A wire network of seven cells at flux 1/3 per square

· · 1 ·
· 2 3 4
5 6 · ·
7 · · ·

Equal digits mark the unit squares of one cell, and thin wires follow the cells' outlines. With f = 1/3 flux quanta per square, bound the lowest eigenvalue λ of (−i d/ds − a)², where a is the vector potential along a wire and junctions are Kirchhoff. In a superconductor, λ sets the Little–Parks shift of Tc.

Bounds are rounded outwards (lower ones down, upper ones up). Percentages come from the printed bounds.

From the picture's lower left corner, the junctions are at A(2, 3), B(3, 3), C(1, 2), D(2, 2), E(3, 2), F(0, 1), G(1, 1). A ring of length P whose flux is δ from an integer costs at least (2πδ/P)². Share out each wire's kinetic energy among rings:

cells enclosed | wires | P | flux | level | share | share×level ≥
1 | AB AB′ | 4 | 1/3 | π²/36 | 1/2 | 0.137
2 | AC AD CD | 4 | 1/3 | π²/36 | 1/2 | 0.137
3 | AB AD BE DE | 4 | 1/3 | π²/36 | 1/2 | 0.137
4 | BE BE′ | 4 | 1/3 | π²/36 | 1/2 | 0.137
5 | CF CG FG | 4 | 1/3 | π²/36 | 1/2 | 0.137
6 | CD CG DG | 4 | 1/3 | π²/36 | 1/2 | 0.137
7 | FG FG′ | 4 | 1/3 | π²/36 | 1/2 | 0.137
1, 2, 3, 4, 5, 6, 7 | AB′ AC BE′ CF DE DG FG′ | 16 | 7/3 | π²/576 | 1/2 | 0.008

No wire's shares may exceed 1 in all, and each wire collects share×level from every ring through it. The phase θ is for later.

wire | cells beside it | ℓ | θ = 2πf∫x dy | share used | cost per probability
AB | 1, 3 | 1 | 0 | 1 | 0.137 + 0.137 = 0.274
AB′ | 1 | 3 | −2π/3 | 1 | 0.137 + 0.008 = 0.145
AC | 2 | 2 | −2π/3 | 1 | 0.137 + 0.008 = 0.145
AD | 2, 3 | 1 | −4π/3 | 1 | 0.137 + 0.137 = 0.274
BE | 3, 4 | 1 | −2π | 1 | 0.137 + 0.137 = 0.274
BE′ | 4 | 3 | −8π/3 | 1 | 0.137 + 0.008 = 0.145
CD | 2, 6 | 1 | 0 | 1 | 0.137 + 0.137 = 0.274
CF | 5 | 2 | 0 | 1 | 0.137 + 0.008 = 0.145
CG | 5, 6 | 1 | −2π/3 | 1 | 0.137 + 0.137 = 0.274
DE | 3 | 1 | 0 | 1 | 0.137 + 0.008 = 0.145
DG | 6 | 2 | −4π/3 | 1 | 0.137 + 0.008 = 0.145
FG | 5, 7 | 1 | 0 | 1 | 0.137 + 0.137 = 0.274
FG′ | 7 | 3 | 2π/3 | 1 | 0.137 + 0.008 = 0.145

The cheapest wire bounds the whole, so λ ≥ 0.145, set by AB′, AC, BE′, CF, DE, DG and FG′. From above, London's trial state has constant modulus. If its phase winds (0, 0, 1, 0, 1, 0, 0) times around the cells, its loop currents 2πj obey Kirchhoff's equations, with lengths as resistances and winding − flux as the source:

4j₁ − j₃ = −1/3
4j₂ − j₃ − j₆ = −1/3
−j₁ − j₂ + 4j₃ − j₄ = 1 − 1/3
−j₃ + 4j₄ = −1/3
4j₅ − j₆ − j₇ = 1 − 1/3
−j₂ − j₅ + 4j₆ = −1/3
−j₅ + 4j₇ = −1/3

Thus j ≈ (−0.0526, −0.0691, 0.1231, −0.0526, 0.1379, −0.0661, −0.0489), and Σj×(right side) ≈ 0.2704. Times 4π², over the total length 22, this gives λ ≤ 0.4853. The windings (0, 0, 1, 0, 0, 0, 0) give the next-lowest value, 0.5057.

Solving on each wire gives an exact count. The levels below k² number Σ⌊kℓ/π⌋ plus the negative pivots of the Hermitian matrix with diagonal Σ cot kℓ and off-diagonals −Σexp(iθ)/sin kℓ.

Here every kℓ is below π, so only the pivots count.

k | pivots, A to G | count
0.623 | 2.81, 1.37, 2.83, 2.08, 0.251, 0.066, 0.068 | 0
0.6231 | 2.81, 1.37, 2.83, 2.07, 0.248, 0.053, −0.109 | 1

The count gives 0.38812 ≤ λ ≤ 0.38826. The rings reach 37% of that upper bound, and London's exceeds it by 25%.

The three methods at this and other fields:

flux f | rings' bound, best shares | λ | London's bound | windings
1/16 | 0.0144 | 0.0224 to 0.0225 | 0.0226 | (0, 0, 0, 0, 0, 0, 0)
1/8 | 0.0572 | 0.0892 to 0.0893 | 0.0901 | (0, 0, 0, 0, 0, 0, 0)
3/16 | 0.112 | 0.198 to 0.199 | 0.203 | (0, 0, 0, 0, 0, 0, 0)
1/4 | 0.170 | 0.301 to 0.302 | 0.361 | (0, 0, 0, 0, 0, 0, 0)
1/3 | 0.145 | 0.38812 to 0.38826 | 0.486 | (0, 0, 1, 0, 1, 0, 0)
3/8 | 0.186 | 0.416 to 0.417 | 0.500 | (0, 0, 1, 0, 1, 0, 0)
1/2 | 0.327 | 0.499 to 0.500 | 0.567 | (0, 0, 1, 0, 0, 1, 1)